Five spins coupled to three boson modes

X and Z are Pauli matrices, a string is a product of them, and a₁, a₂ and a₃ annihilate bosons. Enclose the lowest eigenvalue E₀ of
  (a) H = −Z₃Z₄ − Z₄Z₅ − 2X₁ − 3X₂ − 2X₃ − 2X₄ − 4X₅ + 4a₁†a₁ + (a₁ + a₁†)(Z₁ + Z₂ + Z₃ + Z₄) + 2a₂†a₂ + (a₂ + a₂†)(−Z₁ + Z₂ − Z₄ + Z₅) + a₃†a₃ + (a₃ + a₃†)(2Z₂ − Z₃)
  (b) H = Z₃Z₄ − 2Z₄Z₅ − 2X₁ − X₂ − 3X₃ − 2X₄ − 3X₅ + 4a₁†a₁ + (a₁ + a₁†)(Z₁ + Z₂ + Z₃ + Z₄) + a₂†a₂ + (a₂ + a₂†)(2Z₁ − Z₂ + Z₄ + Z₅) + a₃†a₃ + (a₃ + a₃†)(Z₂ + Z₃)
  (c) H = −Z₃Z₄ − Z₄Z₅ − 4X₁ − 3X₂ − X₃ − 2X₄ − 4X₅ + 4a₁†a₁ + (a₁ + a₁†)(Z₁ + 2Z₂ + Z₃ + 2Z₄) + 4a₂†a₂ + (a₂ + a₂†)(−Z₁ + 2Z₂ + Z₄ − Z₅) + 4a₃†a₃ + (a₃ + a₃†)(2Z₂ + Z₃)

Bounds are rounded outwards (lower ones down, upper ones up). Percentages come from the rounded numbers as printed.

(a) A mode of frequency ω that couples to a spin operator Q has ωa†a + (a + a†)Q = ω(a + Q/ω)†(a + Q/ω) − Q²/ω. The first term is nonnegative, and is dropped. Here Q²/ω is
  (Z₁ + Z₂ + Z₃ + Z₄)²/4 = 1 + (1/2)Z₁Z₂ + (1/2)Z₁Z₃ + (1/2)Z₁Z₄ + (1/2)Z₂Z₃ + (1/2)Z₂Z₄ + (1/2)Z₃Z₄, for a₁
  (−Z₁ + Z₂ − Z₄ + Z₅)²/2 = 2 − Z₁Z₂ + Z₁Z₄ − Z₁Z₅ − Z₂Z₄ + Z₂Z₅ − Z₄Z₅, for a₂
  (2Z₂ − Z₃)²/1 = 5 − 4Z₂Z₃, for a₃
so H ≥ −8 + K, with K = −(3/2)Z₃Z₄ − 2X₁ − 3X₂ − 2X₃ − 2X₄ − 4X₅ + (1/2)Z₁Z₂ − (1/2)Z₁Z₃ − (3/2)Z₁Z₄ + (7/2)Z₂Z₃ + (1/2)Z₂Z₄ + Z₁Z₅ − Z₂Z₅. On any set of mutually anticommuting strings P, Σ⟨P⟩² ≤ 1, because the operator Σ⟨P⟩P has the mean Σ⟨P⟩² and squares to that same number. These inequalities can be added with weights. The weighted sets
  2 × {X₁, Z₁Z₂}
  2 × {X₁, Z₁Z₃}
  11 × {X₂, Z₂Z₃}
  3 × {X₃, Z₂Z₃}
  3 × {X₁, Z₁Z₄}
  3 × {X₄, Z₁Z₄}
  2 × {X₄, Z₂Z₄}
  4 × {Z₃Z₄, X₃}
  2 × {Z₃Z₄, X₄}
  6 × {X₅, Z₁Z₅}
  6 × {X₅, Z₂Z₅}
add up to 6⟨Z₃Z₄⟩² + 7⟨X₁⟩² + 11⟨X₂⟩² + 7⟨X₃⟩² + 7⟨X₄⟩² + 12⟨X₅⟩² + 2⟨Z₁Z₂⟩² + 2⟨Z₁Z₃⟩² + 6⟨Z₁Z₄⟩² + 14⟨Z₂Z₃⟩² + 2⟨Z₂Z₄⟩² + 6⟨Z₁Z₅⟩² + 6⟨Z₂Z₅⟩² ≤ 44. By Cauchy–Schwarz, with each squared coupling divided by its coefficient in that sum,
  ⟨K⟩² ≤ 44·((9/4)/6 + 4/7 + 9/11 + 4/7 + 4/7 + 16/12 + (1/4)/2 + (1/4)/2 + (9/4)/6 + (49/4)/14 + (1/4)/2 + 1/6 + 1/6) = 5728/21,
so E₀ ≥ −24.5156.

For an upper bound, give the spins (⟨Z⟩, ⟨X⟩) = (−0.96, 0.28), (0.96, 0.28), (−0.96, 0.28), (−0.96, 0.28), (0.6, 0.8), so that ⟨Q⟩ is −1.92 for a₁, 3.48 for a₂ and 2.88 for a₃. A coherent state with a = −⟨Q⟩/ω adds −⟨Q⟩²/ω, and ⟨H⟩ = −(−0.96)·(−0.96) − (−0.96)·0.6 − 2·0.28 − 3·0.28 − 2·0.28 − 2·0.28 − 4·0.8 − 0.25·3.6864 − 0.5·12.1104 − 8.2944 = −21.3368.

Hence −24.5156 ≤ E₀ ≤ −21.3368, a gap of 15% of the trial energy's depth below the mean over all spin states with no bosons (at 0).

(b) Here Q²/ω is
  (Z₁ + Z₂ + Z₃ + Z₄)²/4 = 1 + (1/2)Z₁Z₂ + (1/2)Z₁Z₃ + (1/2)Z₁Z₄ + (1/2)Z₂Z₃ + (1/2)Z₂Z₄ + (1/2)Z₃Z₄, for a₁
  (2Z₁ − Z₂ + Z₄ + Z₅)²/1 = 7 − 4Z₁Z₂ + 4Z₁Z₄ + 4Z₁Z₅ − 2Z₂Z₄ − 2Z₂Z₅ + 2Z₄Z₅, for a₂
  (Z₂ + Z₃)²/1 = 2 + 2Z₂Z₃, for a₃
so H ≥ −10 + K, with K = (1/2)Z₃Z₄ − 4Z₄Z₅ − 2X₁ − X₂ − 3X₃ − 2X₄ − 3X₅ + (7/2)Z₁Z₂ − (1/2)Z₁Z₃ − (9/2)Z₁Z₄ − (5/2)Z₂Z₃ + (3/2)Z₂Z₄ − 4Z₁Z₅ + 2Z₂Z₅. The weighted sets
  5 × {X₁, Z₁Z₂}
  1 × {X₃, Z₁Z₃}
  5 × {X₃, Z₂Z₃}
  2 × {X₁, Z₁Z₄}
  5 × {X₄, Z₁Z₄}
  2 × {X₂, Z₂Z₄}
  1 × {Z₃Z₄, X₃}
  6 × {X₅, Z₁Z₅}
  1 × {X₂, Z₂Z₅}
  2 × {X₅, Z₂Z₅}
  3 × {Z₄Z₅, X₄}
  3 × {Z₄Z₅, X₅}
add up to ⟨Z₃Z₄⟩² + 6⟨Z₄Z₅⟩² + 7⟨X₁⟩² + 3⟨X₂⟩² + 7⟨X₃⟩² + 8⟨X₄⟩² + 11⟨X₅⟩² + 5⟨Z₁Z₂⟩² + ⟨Z₁Z₃⟩² + 7⟨Z₁Z₄⟩² + 5⟨Z₂Z₃⟩² + 2⟨Z₂Z₄⟩² + 6⟨Z₁Z₅⟩² + 3⟨Z₂Z₅⟩² ≤ 36. By Cauchy–Schwarz,
  ⟨K⟩² ≤ 36·((1/4)/1 + 16/6 + 4/7 + 1/3 + 9/7 + 4/8 + 9/11 + (49/4)/5 + (1/4)/1 + (81/4)/7 + (25/4)/5 + (9/4)/2 + 16/6 + 4/3) = 72837/110,
so E₀ ≥ −35.7324.

For an upper bound, give the spins (⟨Z⟩, ⟨X⟩) = (−1, 0), (1, 0), (0.8, 0.6), (−0.96, 0.28), (−0.96, 0.28), so that ⟨Q⟩ is −0.16 for a₁, −4.92 for a₂ and 1.8 for a₃. Then ⟨H⟩ = 0.8·(−0.96) − 2·(−0.96)·(−0.96) − 3·0.6 − 2·0.28 − 3·0.28 − 0.25·0.0256 − 24.2064 − 3.24 = −33.264.

Hence −35.7324 ≤ E₀ ≤ −33.264, a gap of 7.4% of the trial energy's depth below the mean over all spin states with no bosons (at 0).

(c) Here Q²/ω is
  (Z₁ + 2Z₂ + Z₃ + 2Z₄)²/4 = 5/2 + Z₁Z₂ + (1/2)Z₁Z₃ + Z₁Z₄ + Z₂Z₃ + 2Z₂Z₄ + Z₃Z₄, for a₁
  (−Z₁ + 2Z₂ + Z₄ − Z₅)²/4 = 7/4 − Z₁Z₂ − (1/2)Z₁Z₄ + (1/2)Z₁Z₅ + Z₂Z₄ − Z₂Z₅ − (1/2)Z₄Z₅, for a₂
  (2Z₂ + Z₃)²/4 = 5/4 + Z₂Z₃, for a₃
so H ≥ −11/2 + K, with K = −2Z₃Z₄ − (1/2)Z₄Z₅ − 4X₁ − 3X₂ − X₃ − 2X₄ − 4X₅ − (1/2)Z₁Z₃ − (1/2)Z₁Z₄ − 2Z₂Z₃ − 3Z₂Z₄ − (1/2)Z₁Z₅ + Z₂Z₅. The weighted sets
  2 × {X₁, Z₁Z₃}
  4 × {X₂, Z₂Z₃}
  2 × {X₁, Z₁Z₄}
  3 × {X₂, Z₂Z₄}
  3 × {X₄, Z₂Z₄}
  2 × {Z₃Z₄, X₃}
  2 × {Z₃Z₄, X₄}
  2 × {X₁, Z₁Z₅}
  4 × {X₅, Z₂Z₅}
  2 × {Z₄Z₅, X₅}
add up to 4⟨Z₃Z₄⟩² + 2⟨Z₄Z₅⟩² + 6⟨X₁⟩² + 7⟨X₂⟩² + 2⟨X₃⟩² + 5⟨X₄⟩² + 6⟨X₅⟩² + 2⟨Z₁Z₃⟩² + 2⟨Z₁Z₄⟩² + 4⟨Z₂Z₃⟩² + 6⟨Z₂Z₄⟩² + 2⟨Z₁Z₅⟩² + 4⟨Z₂Z₅⟩² ≤ 26. By Cauchy–Schwarz,
  ⟨K⟩² ≤ 26·(4/4 + (1/4)/2 + 16/6 + 9/7 + 1/2 + 4/5 + 16/6 + (1/4)/2 + (1/4)/2 + 4/4 + 9/6 + (1/4)/2 + 1/4) = 66443/210,
so E₀ ≥ −23.2876.

For an upper bound, give the spins (⟨Z⟩, ⟨X⟩) = (0.28, 0.96), (0.96, 0.28), (0.96, 0.28), (0.96, 0.28), (0, 1), so that ⟨Q⟩ is 5.08 for a₁, 2.6 for a₂ and 2.88 for a₃. Then ⟨H⟩ = −0.96·0.96 − 4·0.96 − 3·0.28 − 0.28 − 2·0.28 − 4 − 0.25·25.8064 − 0.25·6.76 − 0.25·8.2944 = −20.6568.

Hence −23.2876 ≤ E₀ ≤ −20.6568, a gap of 13% of the trial energy's depth below the mean over all spin states with no bosons (at 0).